Pairing of 10 active electrons in levels of a periodic 6×6 tight-binding lattice: quasi-spin bounds

Above four frozen levels, the model keeps four levels at ε = 0, 1, 2, 3 (in model units), with room for Ω = 10, 4, 4, 4 time-reversed pairs. All 10 electrons are paired (seniority 0). With p_j pairs in level j, and S₊ = Σ S_j₊ creating a pair in any state,
H = 2 p₂ + 4 p₃ + 6 p₄ − G S₊S₋, G = 0.15.
Bound the lowest energy E in this sector.

Bounds are rounded outwards (lower ones down, upper ones up), and the terms that go into them to the safe side. Gaps come from the printed numbers, unless stated otherwise.

The levels are quasi-spins 5, 2, 2, 2, with S_j₊S_j₋ = p_j(Ω_j − p_j + 1). The Fermi sea p = (5, 0, 0, 0) gives E ≤ 0 − 0.15·(5·6) = −4.5. The total quasi-spin is ≤ 11, so its Casimir gives S₊S₋ ≤ 5·18 = 90 and E ≥ 0 − 0.15·90 = −13.5. The state φ that attains 90 fills each level to 5/22, and has energy (5/22)·48 − 13.5 ≤ −2.59.

Schur complement. The state φ draws 5 of 22 places without replacement, so its energy variance is (5·17/21)·[224/22 − (48/22)²] ≤ 21.945. Orthogonal to φ the quasi-spin is ≤ 10, so S₊S₋ ≤ 4·17 and H ≥ 0 − 0.15·68 = −10.2. With φ's energy rounded down, the lower root of (−2.591 − E)(−10.2 − E) = 21.945 gives E ≥ −12.44.

Cooper pairs as bosons. Since p_j ≥ S_j₊S_j₋/Ω_j, Cauchy–Schwarz shows that each pair has at least the energy z, for any z < 0 with G Σ Ω_j/(2ε_j − z) ≤ 1. At z = −2.186 that sum is 0.15·(10/2.186 + 4/4.186 + 4/6.186 + 4/8.186) < 1, so E ≥ 5·(−2.186) ≥ −10.93.

Cauchy–Schwarz. With weights w = 0.595, 0.199, 0.12, 0.086 of sum 1, S₊S₋ ≤ Σ S_j₊S_j₋/w_j, so H ≥ Σ f_j(p_j) with convex f_j:
f₁ = −(0.15/0.595) p(11 − p), increments −2.52, −2.02, −1.51, −1.01, …, 2.02
f₂ = 2 p − (0.15/0.199) p(5 − p), increments −1.02, 0.49, 2.00, 3.51
f₃ = 4 p − (0.15/0.12) p(5 − p), increments −1.00, 1.50, 4.00, 6.50
f₄ = 6 p − (0.15/0.086) p(5 − p), increments −0.98, 2.51, 6.00, 9.49
The 5 smallest increments end at −1.01 (next: −1.00) and give p = (4, 1, 0, 0), so E ≥ −7.059 − 1.016 + 0 + 0 ≥ −8.08.

Barta. No off-diagonal element of H is positive, so E is at least the least local energy Hψ/ψ of any ψ > 0. With the amplitude Π x_j^p_j on each placement of the 5 pairs, Hψ/ψ = Σ 2ε_j p_j − G[5 + (Σ p_j/x_j)(Σ (Ω_j − p_j) x_j)]. For x = 1, 0.5193, 0.3525, 0.2665, the five lowest of the 53 fillings p and the highest are
(0, 4, 1, 0): 12 − 0.15·(5 + 10.5396·12.1235) ≥ −7.917
(0, 0, 4, 1): 22 − 0.15·(5 + 15.0999·12.8767) ≥ −7.916
(5, 0, 0, 0): 0 − 0.15·(5 + 5·9.5532) ≥ −7.915
(0, 0, 1, 4): 28 − 0.15·(5 + 17.8463·13.1347) ≥ −7.911
(0, 0, 3, 2): 24 − 0.15·(5 + 16.0154·12.9627) ≥ −7.891
(3, 0, 0, 2): 12 − 0.15·(5 + 10.5047·11.0202) ≥ −6.115
So E ≥ −7.917.

The projected BCS state (S₁₊ + 0.49 S₂₊ + 0.31 S₃₊ + 0.23 S₄₊)⁵|0⟩/5! has a squared norm of about 728, the t⁵ coefficient of (1 + t)¹⁰ (1 + 0.2401 t)⁴ (1 + 0.0961 t)⁴ (1 + 0.0529 t)⁴. It has ⟨p⟩ ≈ 4.11, 0.534, 0.227, 0.128 and, from unrounded values, Σ 2ε_j⟨p_j⟩ ≤ 2.74232 and ⟨S₊S₋⟩ ≥ 68.31523, so E ≤ 2.74232 − 0.15·68.31523 ≤ −7.5049. Barta's least and greatest local energies Hψ/ψ for a converged ψ > 0 (53 components, 10 ms) give −7.5077 ≤ E ≤ −7.5076, with ⟨p⟩ ≈ 4.11, 0.539, 0.229, 0.123. That upper bound is a gain of 3.0076 on the sea, of which this projected state misses 0.090%.

The column G = 0.15 gives the gap from each lower bound above to −7.5076, as a share of that gain. The other two use their own gains, and retuned, unrounded bounds.
method | G = 0.0375 | G = 0.15 | G = 0.6 | time
Casimir | 1213% | 199% | 35% | <1 ms
Schur | 1806% | 164% | 7.9% | <1 ms
bosons | 486% | 114% | 33% | 60 ms
Cauchy–Schwarz | 0.93% | 19% | 25% | 40 ms
Barta | 47% | 14% | 1.0% | 30 ms